Freezing one spin at a time: a lower bound for an 11-site piece of the triangular lattice in the Hubbard model

The sites, with one orbital each, lie on a triangular grid:

 1   2           3   4
   5   6   7   8   9
        10  11

The 17 nearest-neighbour bonds are 1–2, 3–4, 5–6–7–8–9, 10–11, 1–5, 2–5, 2–6, 3–8, 3–9, 4–9, 6–10, 7–10, 7–11 and 8–11. The Hamiltonian is H = −t Σ hᵢⱼ + U Σ nᵢ↑nᵢ↓, where hᵢⱼ = Σσ (c†ᵢσ cⱼσ + h.c.) hops along a bond. Here t = −1 and U = 8, so energies are in units of |t|.

We bound E₀, the lowest energy of this finite lattice model with 10 electrons, from below using only 11×11 matrices.

Bounds are rounded outwards (lower ones down, upper ones up, after a tiny safety margin that can shift even round values), unless marked “about”. Gaps and percentages come from the printed numbers.

The one-electron levels are −2 (twice), −1 (four times), −0.303, 0.382, 2, 2.618 and 3.303, so 10 free electrons leave an open shell, with six in the four orbitals at −1. Minimizing the one-body part and the interaction separately gives about −14.00. From above, the best determinant found, with Sᶻ = 1, gives −4.994 and a Lanczos vector of spin 1 over 213,444 determinants gives E₀ ≤ −6.165, a correlation energy of 1.171.

Every multiplet has a state with five electrons of each spin. Write H = H↑ + H↓, where H↑ has the up spins' one-body terms and half of the interaction. The down electrons don't move in H↑ (a Falicov–Kimball model), so its minimum is found by freezing them on five sites, raising those by 4, and filling the lowest five levels. H↓ has the same minimum. There are 462 patterns, in 126 symmetry classes, and all were bounded in interval arithmetic in <0.01 s. These are the lowest eight and the highest two. A bond is cut if just one of its ends holds a frozen electron.

frozen on | equivalent patterns | bonds cut | moving electrons there | energy ≥
{1, 2, 4, 5, 8} | 2 | 8 | 0.29 | −4.0839
{1, 2, 3, 4, 6} | 8 | 8 | 0.25 | −3.9599
{1, 2, 3, 4, 5} | 4 | 5 | 0.20 | −3.9394
{2, 3, 4, 5, 8} | 4 | 9 | 0.23 | −3.9380
{1, 2, 3, 5, 9} | 2 | 6 | 0.18 | −3.9355
{2, 5, 7, 10, 11} | 2 | 8 | 0.24 | −3.9341
{1, 4, 6, 10, 11} | 2 | 10 | 0.34 | −3.9339
{1, 2, 4, 5, 10} | 2 | 7 | 0.28 | −3.9266
{2, 3, 6, 7, 10} | 8 | 9 | 0.29 | −2.8839
{2, 3, 6, 7, 8} | 4 | 10 | 0.32 | −2.6436

With {1, 2, 4, 5, 8} frozen, the filled levels are −1.674, −1.152, −1, −0.366 and 0.109, and the next is 2.063. Before rounding, the filled levels add up to the table's first energy, so E₀ ≥ 2×(−4.0839) = −8.1678. That closes 74% of the distance from −14.00 to the upper bound and leaves 171% of the correlation energy.

Nothing yet makes the frozen and the moving electrons share one density, as the two spins do at Sᶻ = 0 in any multiplet. Adding Σ wᵢ(nᵢ↑ − nᵢ↓) to H↑ and subtracting it from H↓ leaves H unchanged, and keeps the halves mirror images. A moving electron now pays wᵢ and a frozen one −wᵢ. The table gives mean densities per spin and site for the pattern above, each rounded on its own, and tuned values of w, with w₁ = 0.

equivalent sites | frozen | moving | trial state | w
1, 4 | 1 | 0.05 | 0.49 | 0
2, 3, 5, 9 | 1/2 | 0.46 | 0.47 | 0.07
6, 8 | 1/2 | 0.46 | 0.43 | 0.14
7 | 0 | 0.70 | 0.43 | 0.09
10, 11 | 0 | 0.73 | 0.43 | 0.07

lowest patterns now | bonds cut | filled levels' sum ≥ | Σw over the pattern | energy ≥
{2, 3, 5, 6, 9} | 8 | −3.5380 | 0.42 | −3.9580
{2, 5, 7, 10, 11} | 8 | −3.5871 | 0.37 | −3.9571
{1, 2, 4, 5, 8} | 8 | −3.6639 | 0.28 | −3.9439
{2, 5, 6, 8, 10} | 9 | −3.4522 | 0.49 | −3.9422
{1, 6, 7, 10, 11} | 6 | −3.5679 | 0.37 | −3.9379
{2, 3, 4, 5, 8} | 9 | −3.5829 | 0.35 | −3.9329

So E₀ ≥ 2×(−3.9580) = −7.9160, and the gap shrinks by 13%, to 150% of the correlation energy. For other U and electron numbers N the same steps give:

U | N | a lowest pattern at w = 0 | bonds cut | E₀ ≥ | with tuned w | E₀ ≤ (determinant)
−4 | 10 | {2, 3, 5, 7, 9} | 12 | −28.311 | −27.802 | −25.990
0.5 | 10 | {1, 4, 6, 10, 11} | 10 | −13.319 | −13.165 | −12.965
2 | 10 | {1, 4, 6, 10, 11} | 10 | −11.576 | −11.212 | −10.001
4 | 10 | {1, 2, 4, 5, 8} | 8 | −9.883 | −9.590 | −7.258
16 | 10 | {1, 2, 3, 5, 9} | 6 | −7.043 | −6.740 | −3.854
8 | 4 | {1, 2} | 3 | −7.632 | −6.880 | −5.999
8 | 6 | {1, 2, 3} | 6 | −9.422 | −8.699 | −7.999
8 | 8 | {1, 2, 4, 5} | 4 | −10.565 | −10.017 | −7.920
8 | 12 | {1, 4, 6, 8, 10, 11} | 12 | −0.275 | 0.266 | 2.928
8 | 14 | {2, 3, 4, 6, 7, 8, 10} | 9 | 12.519 | 12.681 | 15.900
8 | 16 | {2, 3, 5, 6, 7, 8, 9, 10} | 7 | 26.758 | 27.470 | 30.348